Lowest level of a polyomino of 18 squares with free, attractive and hard walls

· · A B C ·
· D E F G ·
H I J K L M
N · · O P ·
· · · Q R ·

In the union of these 18 unit squares, a particle has the energy ∫|∇ψ|² + ∮αψ², so that ∂ψ/∂n + αψ = 0 on the boundary. Here α = ∞ (hard, ψ = 0) along the right of CG; α = −0.5 along the left of A, the bottom of QR and the right of PR; and α = 0 (free, or Neumann) on every other wall. Bound the lowest eigenvalue λ, in the continuum, and decide its sign. Where is the coarse lower bound's slack?

Bounds are rounded outwards (lower ones down, upper ones up). Gaps come from the printed numbers.

Along a straight run of squares, the energy per unit probability is at least the lowest level of an interval with the same length and end coefficients.

direction | runs | length | α at the ends | level ≥
along x | ABC | 3 | −0.5, ∞ | −0.185
along x | DEFG | 4 | 0, ∞ | 0.154
along x | HIJKLM | 6 | 0, 0 | 0
along x | N | 1 | 0, 0 | 0
along x | OP, QR | 2 | −0.5, 0 | −0.360
along y | AEJ | 3 | 0, 0 | 0
along y | BFKOQ, CGLPR | 5 | −0.5, 0 | −0.257
along y | DI, HN | 2 | 0, 0 | 0
along y | M | 1 | 0, 0 | 0

No square's two runs are cheaper than O's, so slicing gives λ ≥ −0.617.

From above, try a piecewise bilinear ψ with these corner values:

 ·  ·  1  0  0  0  ·
 ·  0  1  1  0  0  ·
 0  0  1  1  1  0  2
 0  0  1  2  3  3  1
 0  0  ·  6  7 11  ·
 ·  ·  · 11 13 20  ·

Summed over A to R, ∫|∇ψ|² = (4 + 4 + 0 + 6 + 0 + 4 + 4 + 0 + 6 + 4 + 16 + 40 + 22 + 0 + 102 + 256 + 196 + 528)/6 = 596/3 and ∫ψ² = (22 + 4 + 0 + 12 + 36 + 22 + 4 + 0 + 12 + 58 + 118 + 130 + 88 + 0 + 780 + 1420 + 3178 + 6114)/36 = 5999/18. The integral of ψ² is 723 where α = −0.5. So λ ≤ −2931/5999 ≤ −0.4885.

Hersch's method gives each shared edge its own number p, and adds p∫ψ² over that edge to the energy on one side and −p∫ψ² on the other, which changes nothing in total. Each square then separates into intervals with these Robin coefficients at their ends (α at walls), and λ is at least the lowest square's level. The table gives each interval's two coefficients and its ground state, with rounded constants and coordinates measured within the square, and adds up the exact levels, each rounded down.

square | x ends: ground state | y ends: ground state | level ≥
A | (−0.5, 0.16): cosh(0.687(1−x) + 0.24) | (−0.07, 0): cosh(0.268(1−y)) | −0.472 − 0.072 = −0.544
B | (−0.16, 0.76): cos(0.630x + 0.25) | (−0.72, 0): cosh(0.965(1−y)) | 0.396 − 0.931 = −0.535
C | (−0.76, ∞): sin(0.828(1−x)) | (−0.89, 0): cosh(1.11(1−y)) | 0.686 − 1.228 = −0.542
D | (0, −0.49): cosh(0.763x) | (0.04, 0): cos(0.199(1−y)) | −0.582 + 0.039 = −0.543
E | (0.49, −0.25): cos(0.330x − 0.98) | (−0.57, 0.07): cosh(0.802(1−y) + 0.088) | 0.108 − 0.643 = −0.535
F | (0.25, 0.05): cos(0.533x − 0.44) | (−0.87, 0.72): cosh(0.903(1−y) + 1.1) | 0.283 − 0.816 = −0.533
G | (−0.05, ∞): sin(1.54(1−x)) | (−1.67, 0.89): cosh(1.71(1−y) + 0.58) | 2.366 − 2.908 = −0.542
H | (0, −0.72): cosh(0.965x) | (0.46, 0): cos(0.630(1−y)) | −0.931 + 0.397 = −0.534
I | (0.72, −0.71): sinh(0.707x + 2.3) | (0, −0.04): cosh(0.201y) | −0.500 − 0.041 = −0.541
J | (0.71, −0.96): cosh(1.01x + 0.88) | (0, 0.57): cos(0.690y) | −1.011 + 0.476 = −0.535
K | (0.96, −0.21): cos(0.660x − 0.97) | (−0.97, 0.87): cosh(0.987(1−y) + 1.4) | 0.436 − 0.975 = −0.539
L | (0.21, 0.46): cos(0.788x − 0.26) | (−1.13, 1.67): sinh(1.07(1−y) + 0.76) | 0.621 − 1.154 = −0.533
M | (−0.46, 0): cosh(0.735(1−x)) | (0, 0): 1 | −0.540
N | (0, 0): 1 | (0, −0.46): cosh(0.735y) | −0.540
O | (0, −0.3): cosh(0.577x) | (−0.61, 0.97): sinh(0.455(1−y) + 0.51) | −0.333 − 0.208 = −0.541
P | (0.3, −0.5): cosh(0.612x + 0.54) | (−0.62, 1.13): sinh(0.404(1−y) + 0.37) | −0.375 − 0.164 = −0.539
Q | (0, −0.32): cosh(0.598x) | (−0.5, 0.61): sinh(0.434(1−y) + 0.89) | −0.358 − 0.189 = −0.547
R | (0.32, −0.5): cosh(0.601x + 0.59) | (−0.5, 0.62): sinh(0.428(1−y) + 0.85) | −0.362 − 0.183 = −0.545

Hence λ ≥ −0.547, set by Q. Subdividing tightens this. Each row below uses the optimal p on its grid for the lower bound, and Rayleigh–Ritz with piecewise biquadratic functions for the upper one. The best trial state's kinetic energy is 0.546. Graded parts grow as 1:3:5:… from both ends.

parts per side | numbers p | functions | lower | upper | gap/kinetic energy | time
1 | 24 | 92 | −0.543 | −0.522 | 3.8% | 8 ms
2 equal | 120 | 328 | −0.537 | −0.526 | 2.0% | 20 ms
4 graded | 528 | 1232 | −0.5321 | −0.5281 | 0.73% | 50 ms
8 graded | 2208 | 4768 | −0.5303 | −0.5287 | 0.29% | 0.2 s
16 graded | 9024 | 18752 | −0.52953 | −0.52896 | 0.10% | 1.0 s

The attraction pulls λ below zero, which the bilinear trial state is the first to prove.

With undivided squares, the best p makes all 18 levels equal, and their Lagrange multipliers act as probabilities. On the best trial state the 18 inequalities have a total slack of −0.52896 − (−0.543) ≈ 0.014. The shares, uncertified, are:

square | multiplier | trial probability | slack
R | 47.9% | 48.8% | 0.6%
Q | 25.3% | 25.9% | 0.1%
P | 13.8% | 13.2% | 20.7%
O | 7.5% | 7.4% | 4.1%
L | 1.9% | 1.6% | 16.0%
K | 1.4% | 1.2% | 3.2%
M | 1.1% | 0.9% | 42.8%
J | 0.3% | 0.3% | 4.8%
G | 0.1% | 0.1% | 6.2%
the other nine together | 0.7% | 0.6% | 1.5%